Band minimum with Rashba spin–orbit coupling, in a hexagonal lattice with plane group p6

A spin-½ particle in the infinite plane has H = p² + 0.8 p₁σy − 0.8 p₂σx + V, where p₁ and p₂ are the components of −i∇ along ∇x and across it (on the side of ∇y), and

V = 0.6 C₁ − 0.3 C₂ + 0.3 C₃ + 0.3 C₄
C₁ = cos x + cos y + cos(x − y)
C₂ = cos(2x − y) + cos(x − 2y) + cos(x + y)
C₃ = cos 2x + cos 2y + cos(2x − 2y)
C₄ = cos(3x − y) + cos(2x − 3y) + cos(x + 2y)

The coordinates are the phases bᵢ·r of the cell's reciprocal basis, so ∇² = ∂x² + ∂x∂y + ∂y², with energies in units of ħ²b₁²/2m. Reciprocal vectors G = (h, j) have integer entries, and |G|² = h² + hj + j². Bound its least energy E₁ over all Bloch vectors.

Bounds are rounded outwards (lower ones down, upper ones up), and squared distances are rounded up. Percentages come from the printed numbers.

Term by term V ≥ −(0.6×3 + 0.3×3 + 0.3×3 + 0.3×3) = −4.5, and subdividing the cell proves V ≥ v = −2.71. First bound E₀, the least energy of p² + V, whose eigenfunction is positive and so fully symmetric.

function | t = p² | mean square
f₁ = 1 | 0 | 1
f₂ = cos x + cos y + cos(x − y) | 1 | 3/2
f₃ = cos(2x − y) + cos(x − 2y) + cos(x + y) | 3 | 3/2
f₄ = cos 2x + cos 2y + cos(2x − 2y) | 4 | 3/2
f₅ = cos(3x − y) + cos(2x − 3y) + cos(x + 2y) | 7 | 3/2
f₆ = cos(3x − 2y) + cos(2x + y) + cos(x − 3y) | 7 | 3/2
f₇ = cos 3x + cos 3y + cos(3x − 3y) | 9 | 3/2
f₈ = cos(4x − 2y) + cos(2x − 4y) + cos(2x + 2y) | 12 | 3/2
f₉ = cos(4x − y) + cos(3x − 4y) + cos(x + 3y) | 13 | 3/2

C₁f₁ = f₂
C₂f₁ = f₃
C₃f₁ = f₄
C₄f₁ = f₅
Vf₁ = 0.6 f₂ − 0.3 f₃ + 0.3 f₄ + 0.3 f₅
C₁f₂ = (3/2) f₁ + f₂ + f₃ + (1/2) f₄
C₂f₂ = f₂ + f₄ + (1/2) f₅ + (1/2) f₆
C₃f₂ = (1/2) f₂ + f₃ + (1/2) f₅ + (1/2) f₆ + (1/2) f₇
C₄f₂ = (1/2) f₃ + (1/2) f₄ + (1/2) f₆ + (1/2) f₇ + (1/2) f₈ + (1/2) f₉
Vf₂ = 0.9 f₁ + 0.45 f₂ + 1.05 f₃ + 0.15 f₄ + 0.15 f₆ + 0.3 f₇ + 0.15 f₈ + 0.15 f₉

Orthogonal to f₁ and f₂, p² + V ≥ t + v ≥ 3 − 2.71 = 0.29. So E = −0.929 is a lower bound if the Schur complement of p² + V − E on f₁ and f₂ is nonnegative. Each other function lowers that by at most the product of its couplings over t + v − E, which leaves [[a, b], [b, c]], with
a = 0.929 − 0.135/1.219 − 0.135/2.219 − 0.135/5.219 ≥ 0.7315
c = 3.5685 − 1.65375/1.219 − 0.03375/2.219 − 0.03375/5.219 − 0.135/7.219 − 0.03375/10.219 − 0.03375/11.219 ≥ 2.1651
|b| = |0.9 + 0.4725/1.219 − 0.0675/2.219| ≤ 1.2572
As a > 0 and ac ≥ b², E₀ ≥ −0.929. From above, f₁ + u f₂ has energy (1.8 u + 2.175 u²)/(1 + 1.5 u²), and u = −0.34 gives E₀ ≤ −0.307. More functions give −0.5728 ≤ E₀ ≤ −0.5727.

Without V the least energy is min [p² − 0.8 |p|] = −0.16, so E₁ ≥ −2.870. Multiplying the minimizing spinor plane wave by that eigenfunction gives E₁ ≤ E₀ − 0.16 ≤ −0.732. Completing squares, H = (p₁ + 0.4σy)² + (p₂ − 0.4σx)² − 0.32 + V. A gauge field, even a matrix one, can't bring the kinetic energy below that of the spinor's modulus, so this diamagnetic inequality gives E₁ ≥ E₀ − 0.32 ≥ −0.893. Or give a share s of p² to the spin terms and the rest to V, and add the two parts' least energies. These rows include the best of s = 0.1, 0.2, …, 0.9:

s | spin part ≥ | lattice part ≥ | E₁ ≥
0.2 | −0.800 | −0.691 | −1.491
0.4 | −0.400 | −0.860 | −1.260
0.6 | −0.267 | −1.113 | −1.380

V's symmetries, with the spin turned to match, and time reversal leave 1/6 of the zone, a triangle with corners Γ = (0, 0), K′ = (2/3, −1/3) and K = (1/3, 1/3). Keep 218 spinor waves, and use H ≥ p² − 0.8 |p| − 2.71 on the rest, with |p| ≥ |G| − max |k|, in a Schur complement at energy 0.4, to get a lower matrix. Cut the domain into cells, and let μ be the lower matrix's least eigenvalue at k, which is at most the lowest band there. For any point c, μ − |k − c|² is concave in k, so its least value at the corners bounds the whole cell. With rounded entries, eight triangles give E₁ ≥ −0.854:

corners | μ there | c | squared distance to c | least difference
Γ, (1/3, −1/6), (1/6, 1/6) | −0.742, −0.812, −0.812 | (0.25, 0) | 0.063, 0.021, 0.021 | −0.833
(1/6, 1/6), (1/3, −1/6), (1/3, 1/12) | −0.812, −0.812, −0.820 | (0.28, 0) | 0.022, 0.022, 0.015 | −0.835
(1/6, 1/6), (1/3, 1/12), K | −0.812, −0.820, −0.845 | (0.28, 0.28) | 0.039, 0.032, 0.009 | −0.854
(1/3, −1/6), (1/2, −1/4), (1/2, 0) | −0.812, −0.836, −0.813 | (0.5, −0.17) | 0.028, 0.007, 0.029 | −0.843
(1/3, −1/6), (1/2, 0), (1/3, 1/12) | −0.812, −0.813, −0.820 | (0.39, −0.05) | 0.024, 0.021, 0.014 | −0.836
(1/3, 1/12), (1/2, 0), K | −0.820, −0.813, −0.845 | (0.38, 0.23) | 0.031, 0.040, 0.009 | −0.854
(1/2, −1/4), (7/12, −1/6), (1/2, 0) | −0.836, −0.836, −0.813 | (0.51, −0.18) | 0.006, 0.007, 0.031 | −0.844
(1/2, −1/4), K′, (7/12, −1/6) | −0.836, −0.845, −0.836 | (0.62, −0.29) | 0.012, 0.003, 0.013 | −0.849

Ritz's value at K gives E₁ ≤ −0.844072. The slack is the distance to the best upper bound, as a share of E₀ − E₁ ≈ 0.271. Now bisect the worst cell repeatedly, each half keeping its parent's bound if that is better. Here the corner values and distances aren't rounded.

method | E₁ ≥ | slack | time
diamagnetic | −0.893 | 18% | –
sharing, s = 0.4 | −1.260 | 153% | –
one triangle | −0.932 | 32% | 34 ms
eight triangles | −0.8521 | 3.0% | 0.4 s
30 triangles | −0.844124 | 0.019% | 1.6 s

So −0.844124 ≤ E₁ ≤ −0.844072. At Γ the band is at least −0.742, so the minimum isn't there. The spin terms gain between 1.69 and 1.70 times what they do without V. At other couplings:

spin–orbit terms times | E₀ − E₁ | without V | a near-best k
0.5 | [0.059, 0.060] | 0.040 | (0.13, 0.12)
1 | [0.271, 0.272] | 0.160 | (0.33, 0.33)
1.5 | [0.554, 0.555] | 0.360 | (0.33, 0.33)